Order of two Bloch levels at Γ in a simple cubic lattice with space group P4₃32

A particle in the infinite continuum has H = −∇² + V, with

V = −0.2 C₁ + C₂ − 0.6 C₃
C₁ = sin(x + y) + sin(x − y) + cyclic
C₂ = cos x cos y cos z + sin x sin y sin z
C₃ = sin 2x cos y sin z + cyclic

Lengths are in units of a/2π and energies of (2πħ/a)²/2m, for a cube of side a. Reciprocal vectors G = (h, j, l) have integer entries, and |G|² = h² + j² + l².

At Bloch vector k = (0, 0, 0), sector A is even under (x, y, z) → (−x + π/2, −z + π/2, −y + π/2), and odd under (−x + π, −y, z + π). Sector B is even under (−z + 3π/2, y + π/2, x + 3π/2), and odd under (−x + π, −y, z + π). Bound their lowest levels, E_A and E_B, and Δ = E_B − E_A. “+ cyclic” adds the two images, under x → y → z → x, of all the terms before it in its sum.

Bounds are rounded outwards (lower ones down, upper ones up), and each term in a sum's upper bound is rounded up. Percentages, and bounds on Δ for this V, come from the printed numbers.

Term by term V ≥ −(0.2×6 + 1×2 + 0.6×3) = −5, and subdividing the cell proves V ≥ v = −2.21.

Sector A has symmetrized waves of kinetic energy 1, 2, 2, …, of which ten are needed.

function | kinetic energy t | mean square
f₁ = sin y + cos z | 1 | 1
f₂ = cos x cos y + sin x sin z | 2 | 1/2
f₃ = cos x sin y sin z + sin x cos y cos z | 3 | 1/4
f₄ = sin x sin 2y + cos x sin 2z | 5 | 1/2
f₅ = cos 2y cos z − sin y cos 2z | 5 | 1/2
f₆ = sin x cos 2y sin z − cos x cos y cos 2z | 6 | 1/4
f₇ = cos x sin 2y cos z + sin x sin y sin 2z | 6 | 1/4
f₈ = sin 2x sin 2y sin z + sin 2x cos y sin 2z | 9 | 1/4
f₉ = cos x cos 2y sin 2z − sin x sin 2y cos 2z | 9 | 1/4
f₁₀ = sin x cos 3y cos z − cos x sin y sin 3z | 11 | 1/4

C₁f₁ = f₁ + 2 f₃ + f₄ − f₅
C₂f₁ = (1/2) f₂ − (1/2) f₆ + (1/2) f₇
C₃f₁ = (1/2) f₃ + (1/2) f₄ + (1/2) f₈ − (1/2) f₉ − (1/2) f₁₀
Vf₁ = −0.2 f₁ + 0.5 f₂ − 0.7 f₃ − 0.5 f₄ + 0.2 f₅ − 0.5 f₆ + 0.5 f₇ − 0.3 f₈ + 0.3 f₉ + 0.3 f₁₀

So f₁ has energy θ = 1 − 0.2 = 0.8, and squared couplings (after normalization) w₂ = 0.5²/2 = 0.125, w₃ = 0.7²/4 = 0.1225, w₄ = 0.5²/2 = 0.125, w₅ = 0.2²/2 = 0.02, w₆ = 0.5²/4 = 0.0625, w₇ = 0.5²/4 = 0.0625, w₈ = 0.3²/4 = 0.0225, w₉ = 0.3²/4 = 0.0225 and w₁₀ = 0.3²/4 = 0.0225. Orthogonal to f₁, H ≥ t + v ≥ 2 − 2.21 = −0.21. By the Schur complement, any E below −0.21 with Σ w/(t + v − E) ≤ θ − E is a lower bound. At E = −0.35 the sum is 0.125/0.14 + 0.1225/1.14 + 0.145/3.14 + 0.125/4.14 + 0.045/7.14 + 0.0225/9.14 ≤ 0.893 + 0.108 + 0.047 + 0.031 + 0.007 + 0.003 = 1.089, and θ − E = 1.15, so E_A ≥ −0.35. Temple's inequality gives nothing from f₁, since −0.21, the bound on the sector's second level, doesn't exceed θ. V averages −0.15 in f₂, so f₁ + u f₂ has energy (0.8 + 0.5 u + 0.925 u²)/(1 + 0.5 u²), and u = −0.43 gives E_A ≤ 0.70.

Sector B starts at t = 1, 2, 3, …, of which ten are needed.

function | t | mean square
g₁ = cos x − sin z | 1 | 1
g₂ = sin x sin y − cos y cos z | 2 | 1/2
g₃ = cos x sin y cos z − sin x cos y sin z | 3 | 1/4
g₄ = sin 2x cos y − sin y sin 2z | 5 | 1/2
g₅ = cos 2x sin z + cos x cos 2z | 5 | 1/2
g₆ = cos 2x cos y cos z + sin x sin y cos 2z | 6 | 1/4
g₇ = sin 2x sin y sin z − cos x cos y sin 2z | 6 | 1/4
g₈ = sin 2x sin 2y cos z − sin x sin 2y sin 2z | 9 | 1/4
g₉ = cos 2x sin y sin 2z + sin 2x cos y cos 2z | 9 | 1/4
g₁₀ = sin 3x cos y sin z + cos x sin y cos 3z | 11 | 1/4

C₁g₁ = −g₁ + 2 g₃ + g₄ + g₅
C₂g₁ = −(1/2) g₂ + (1/2) g₆ + (1/2) g₇
C₃g₁ = −(1/2) g₃ − (1/2) g₄ + (1/2) g₈ + (1/2) g₉ + (1/2) g₁₀
Vg₁ = 0.2 g₁ − 0.5 g₂ − 0.1 g₃ + 0.1 g₄ − 0.2 g₅ + 0.5 g₆ + 0.5 g₇ − 0.3 g₈ − 0.3 g₉ − 0.3 g₁₀

Here θ = 1 + 0.2 = 1.2, and w₂ = 0.5²/2 = 0.125, w₃ = 0.1²/4 = 0.0025, w₄ = 0.1²/2 = 0.005, w₅ = 0.2²/2 = 0.02, w₆ = 0.5²/4 = 0.0625, w₇ = 0.5²/4 = 0.0625, w₈ = 0.3²/4 = 0.0225, w₉ = 0.3²/4 = 0.0225 and w₁₀ = 0.3²/4 = 0.0225. E must stay below 2 − 2.21 = −0.21. At E = −0.3 the sum is 0.125/0.09 + 0.0025/1.09 + 0.025/3.09 + 0.125/4.09 + 0.045/7.09 + 0.0225/9.09 ≤ 1.389 + 0.003 + 0.009 + 0.031 + 0.007 + 0.003 = 1.442, and θ − E = 1.5, so E_B ≥ −0.3. Temple fails, as −0.21 ≤ θ. V averages 0.15 in g₂, so g₁ + u g₂ has energy (1.2 − 0.5 u + 1.075 u²)/(1 + 0.5 u²), and u = 0.47 gives E_B ≤ 1.09.

So far −1 ≤ Δ ≤ 1.44, which leaves the order open. Now let P project on a sector's n functions of least kinetic energy, listed above or not. Ritz's upper bound ignores the rest. Schur's lower bound keeps the couplings to them, but lowers V to −2.21 among them. Aronszajn's lowers W = V + 2.21 ≥ 0 to WP(PWP)⁻¹PW, and also bounds the second level, which Temple's inequality needs.

sector | n | Ritz (upper) | Schur | Aronszajn | Temple | (upper − best lower)/splitting | time
A | 1 | 0.80 | −0.35 | −0.27 | no bound | 223% | 4 ms
A | 3 | 0.69 | 0.33 | 0.37 | −0.71 | 67% | 4 ms
A | 8 | 0.598 | 0.539 | 0.542 | 0.339 | 12% | 5 ms
A | 20 | 0.5614 | 0.5569 | 0.5570 | 0.5232 | 0.92% | 6 ms
A | 44 | 0.557835 | 0.557783 | 0.557783 | 0.556919 | 0.011% | 11 ms
A | 102 | 0.55778841 | 0.55778829 | 0.55778829 | 0.55778490 | 2.5×10⁻⁵% | 33 ms
B | 1 | 1.20 | −0.30 | −0.25 | no bound | 303% | 5 ms
B | 3 | 1.082 | 0.998 | 1.002 | 0.848 | 17% | 4 ms
B | 9 | 1.045 | 1.034 | 1.034 | 0.984 | 2.3% | 5 ms
B | 20 | 1.03731 | 1.03668 | 1.03669 | 1.03159 | 0.13% | 7 ms
B | 44 | 1.036810 | 1.036786 | 1.036786 | 1.036442 | 0.0050% | 13 ms
B | 98 | 1.03678884 | 1.03678878 | 1.03678878 | 1.03678731 | 1.3×10⁻⁵% | 31 ms

Hence 0.47900037 ≤ Δ ≤ 0.47900055, and A is lower. Among all the levels at this k (uncertified), E_A is shared by bands 2 to 4 and E_B is shared by bands 5 to 7.

First-order perturbation theory gives Δ = 0.4. Second order gives 0.8 − 0.125/1 − 0.1225/2 − 0.145/4 − 0.125/5 − 0.045/8 − 0.0225/10 ≈ 0.54463 for A, which is provably too low, by about 2.7% of |Δ|. For B it gives 1.2 − 0.125/1 − 0.0025/2 − 0.025/4 − 0.125/5 − 0.045/8 − 0.0225/10 ≈ 1.03463, which is provably too low, by about 0.45% of |Δ|.

With λV in place of V, the two unrounded second-order sums predict Δ ≈ 0.4 λ + 0.09 λ².

λ | predicted | certified Δ
−1 | −0.310 | [−0.297, −0.296]
0.25 | 0.106 | [0.105, 0.106]
0.5 | 0.223 | [0.220, 0.221]
1 | 0.490 | [0.479, 0.480]
2 | 1.16 | [1.08, 1.09]
4 | 3.04 | [2.42, 2.43]